Is there a gap in a qubit chain with the moves 001 ↔ 100 and 101 ↔ 110?

Each site of an infinite chain has the states |0⟩, |1⟩, and H = Σhᵢ, where hᵢ acts on 3 consecutive sites as P₁ + P₂ + P₃, with orthogonal projectors on
P₁: 3|001⟩ − |100⟩
P₂: 2|101⟩ − |110⟩
P₃: the span of |010⟩, |111⟩
Bound Δ, the infimum of the positive spectrum over all finite defects and domain walls between zero-energy states.

All bounds are rounded outwards (lower ones down, upper ones up). The percentage width comes from the printed bounds, as does the percentage after “at least”, which is rounded down.

The moves conserve the count N(1). Up to period 3, the repeating pattern on which no term acts is 0.

Upper bounds. H maps a finite defect in such patterns only to other shapes and positions of it, and any positive level among these is at least Δ (z is the Bloch phase per step, tried at ±1). A search of hundreds of defects for low levels gave these examples:
- …000 1 000… only hops, in steps of 2. On it 10H = 20 − 3z − 3z⁻¹. At z = 1 this is 7/5.
- …000 11 000… reaches more than 1000 shapes. Keeping 3, 10, 40, 200, 1000 of them, always adding the narrowest neighbour (widths up to 4, 11, 41, 201, 1001), and minimizing ⟨H²⟩/⟨H⟩, which ignores zero modes, gives Δ ≤ 1.042, 1.01399, 1.01399, 1.01399, 1.01399, the last at z = 1.

On 4 sites, h₁+h₂ splits the strings on which it acts into connected classes:
0001 0100: [[9,−3], [−3,11]]/10, characteristic polynomial 10x² − 20x + 9, eigenvalues (10 − √10)/10, (10 + √10)/10
0010 1000: [[19,−3], [−3,1]]/10, characteristic polynomial 10x² − 20x + 1, eigenvalues (10 − 3√10)/10, (10 + 3√10)/10
0011 1001 1010 1100: [[9,−3,0,0], [−3,10,0,−3], [0,0,18,−4], [0,−3,−4,3]]/10, characteristic polynomial 500x⁴ − 2000x³ + 2545x² − 1090x + 81, eigenvalues 0.0931, 0.704, 1.30, 1.91
0101 0110: [[9,−2], [−2,1]]/5, characteristic polynomial 5x² − 10x + 1, eigenvalues (5 − 2√5)/5, (5 + 2√5)/5
0111: 1
1011 1101 1110: [[4,−2,0], [−2,5,−2], [0,−2,6]]/5, eigenvalues 2/5, 1, 8/5
1111: 2

On 5 sites, h₁+h₂+h₃ has these classes:
00001 00100 10000: [[9,−3,0], [−3,20,−3], [0,−3,1]]/10, characteristic polynomial 100x³ − 300x² + 191x − 9, eigenvalues 0.0512, 0.830, 2.12
00010 01000: [[19,−3], [−3,11]]/10, eigenvalues 1, 2
00011 01001 01010 01100: [[9,−3,0,0], [−3,20,0,−3], [0,0,28,−4], [0,−3,−4,3]]/10, characteristic polynomial 500x⁴ − 3000x³ + 5645x² − 3470x + 468, eigenvalues 0.186, 0.832, 2.12, 2.87
00101 00110 10001 10010 10100 11000: [[27,−4,−3,0,0,0], [−4,11,0,−3,0,0], [−3,0,10,0,−3,0], [0,−3,0,20,0,−3], [0,0,−3,0,19,−4], [0,0,0,−3,−4,3]]/10, eigenvalues 0.150, 0.851, 0.964, 2.04, …
00111 10011 10101 10110 11001 11010 11100: [[19,−3,0,0,0,0,0], [−3,10,0,0,−3,0,0], [0,0,26,−4,−4,0,0], [0,0,−4,10,0,−4,0], [0,−3,−4,0,12,0,−3], [0,0,0,−4,0,20,−4], [0,0,0,0,−3,−4,13]]/10, eigenvalues 0.597, 0.792, 1.08, 1.43, …
01011 01101 01110: [[9,−2,0], [−2,5,−2], [0,−2,6]]/5, eigenvalues 3/5, 7/5, 2
01111: 2
10111 11011 11101 11110: [[9,−2,0,0], [−2,5,−2,0], [0,−2,10,−2], [0,0,−2,11]]/5, characteristic polynomial (x − 2)(25x³ − 125x² + 187x − 79), eigenvalues 0.716, 1.72, 2, 2.56
11111: 3

A short certificate, checked exactly, is M = 0.07{h₁,h₂} + 0.4{h₂,h₃} + 0.53{h₃,h₄} + 0.3{h₁,h₃} + 0.7{h₂,h₄} + {h₁,h₄} + ΣᵢΣ_P aᵢ(P) Pᵢ ≥ 0, where h = ΣP:
projector | a₁, a₂, a₃, a₄ | 1 − Σa
P₁ | 0.04, 0.08, 0.08, 0.13 | 0.67
P₂ | 0.25, 0.25, 0, −0.17 | 0.67
P₃ | 0.15, 0.22, 0.3, −0.34 | 0.67
The anticommutators have total weight 1 at each distance up to 3, as in H², and farther terms commute and have products ≥ 0. So the translates of M add up to at most H² − 0.67H, and Δ ≥ 0.67.

Lower bounds. Let εₘ be the least nonzero level of m consecutive terms with open ends. Terms more than 2 apart commute, so their products are ≥ 0, and ‖h‖ ≤ 1. Squaring the block and adding its translates, as Knabe did, then gives Δ ≥ (mεₘ − 2²)/(m − 2), which no length below makes positive. More flexibly, a semidefinite program makes Σᵢⱼhᵢhⱼ/(m − |i − j|) − γΣhᵢ/m + Y⊗1 − 1⊗Y ≥ 0 on the block, where Y acts on the excited states of m − 1 terms, within each class of strings that they connect. Over all translates Y cancels and only distant products are missing, so H² ≥ γH and Δ ≥ γ.
m | largest matrix | εₘ ≥ | in the class of | unknowns in Y | γ | seconds
3 | 7 | 0.0511 | 00001 | 27 | 0.526 | 0.04
4 | 13 | 0.0525 | 000010 | 86 | 0.917 | 0.05
5 | 24 | 0.0525 | 0000001 | 290 | 0.996 | 0.1
6 | 46 | 0.0526 | 00000010 | 1023 | 1.0081 | 0.4
7 | 86 | 0.0526 | 000000001 | 3723 | 1.01303 | 8
8 | 166 | 0.0526 | 0000000010 | – | not run | 0.06
9 | 314 | 0.0526 | 00000000001 | – | not run | 0.3

What mattered at m = 6. Each version of that inequality is limited by a worst block state (uncertified), whose products at distance 0, 1, … add up to about the best γ, in units of its energy. With Y = 0 it has 51, 46, 2, 1, ≈0, ≈0% of its energy on successive terms, whereas Y forces equal shares.
version | % of its energy in the leading parts of h | products by distance | γ
Y = 0 | P₁: 53, P₃: 47 | 1.000, −1.069, −0.084, ≈0, ≈0, ≈0 | none
no products beyond distance 2 | P₁: 68, P₃: 24, P₂: 8 | 1.000, −0.194, −0.081 | 0.724
full | P₁: 77, P₃: 14, P₂: 9 | 1.000, −0.142, −0.057, 0.134, 0.067, 0.006 | 1.0081

So 1.01303 ≤ Δ ≤ 1.01399, a width of 0.095% of the upper bound. The level ε₉ ≤ 0.0527, with 52, 46, 1, 1, ≈0, ≈0, ≈0, ≈0, ≈0% of its energy on successive terms, lies at least 94% below Δ: the ends put it inside the bulk gap.